Delsarte–Yudin bounds for 14 particles on the sphere S⁷ with the flat-topped repulsion exp(−(r/1.2)³)

N = 14 classical particles lie on the unit sphere in ℝ⁸, and r is the chord between two. The energy E sums exp(−(r/1.2)³) over all 91 pairs, and E₀ is its minimum. Particles may coincide.

Bounds are rounded outwards (lower ones down, upper ones up). Gaps and the slack on the trial come from the printed bounds.

Write exp(−(r/1.2)³) as f(t), with t = x·y = 1 − r²/2. The zonal polynomials of S⁷ are P₁ = t, P₂ = (8t² − 1)/7, P₃ = (10t³ − 3t)/7, P₄ = (40t⁴ − 20t² + 1)/21, P₅ = (56t⁵ − 40t³ + 5t)/21, … By the addition theorem, each structure factor S_k = 1 + (1/7) Σ_pairs P_k(t) is a sum of squares. For h = Σ c_k P_k,
E = 98 c₀ − 7 h(1) + Σ_pairs (f − h) + 7 Σ_(k≥1) c_k S_k,
so E₀ ≥ 98 c₀ − 7 h(1) if h ≤ f and c₁, c₂, … ≥ 0. Numerically f = 0.249 + 0.511 P₁ + 0.356 P₂ + 0.0474 P₃ − 0.0773 P₄ − 0.0553 P₅ − 0.0180 P₆ + … The negative P₄ term rules out h = f.

Linear programs find h, and interval arithmetic proves h ≤ f. The dual optimum (uncertified) gives a particle w partners at each contact point t, and its first negative S_k shows the least degree worth trying next.
degree | t (w) with w ≥ 0.01 | f(t) | lower bound | next S_k ≤ −0.002 (k ≤ 14) | seconds
1 | −0.077 (13) | 0.16 | 14.60 | S₂ = −0.77 | 0.02
2 | −1 (0.74), −0.021 (12.3) | 0.01, 0.185 | 15.908 | – | 0.04

The best of 300 descents has, numerically, 2 kinds of site (8 + 6). Its pairs lie at t = −1 (×4), −1/2 (×6), 0 (×81), where f = 0.009758, 0.04944, 0.1946. Its S_k start 0, 0.041, 0.46, 2.1, 0.46, 1.3. Its verified energy gives 15.908 ≤ E₀ ≤ 16.099. Random positions average 22.638, so the correlation energy (the amount that the upper bound saves) is 6.539. Relative to the correlation energy, the gap is 23% at degree 1 and 2.9% at 2.

A short certificate is exactly
h = 0.23015 + 0.4704 P₁ + 0.25 P₂,
with h ≤ f proved on 12 subintervals. It has h(1) = 0.95055 against f(1) = 1, so E₀ ≥ 15.900. Its slack on the trial is 0.199. From unrounded values, S₂ supplies 36.2% of that. The table shares out the rest, assigning the trial's pairs to the nearest local minimum of f − h.
t | P₁, P₂ | f | h | pairs | share of slack
−1 | −1, 1 | 0.00976 | 0.00975 | 4 | under 0.1%
−0.021 | −0.021, −0.142 | 0.18477 | 0.18468 | 87 | 63.8%
1 | 1, 1 | 1.00000 | 0.95055 | 0 | 0%

The same h gives E₀ ≥ 0.115075N² − 0.475275N for every N.
N | lower | upper
12 | 10.867 | 11.102
13 | 13.269 | 13.503
14 | 15.900 | 16.099
15 | 18.762 | 18.889
16 | 21.8548 | 21.8731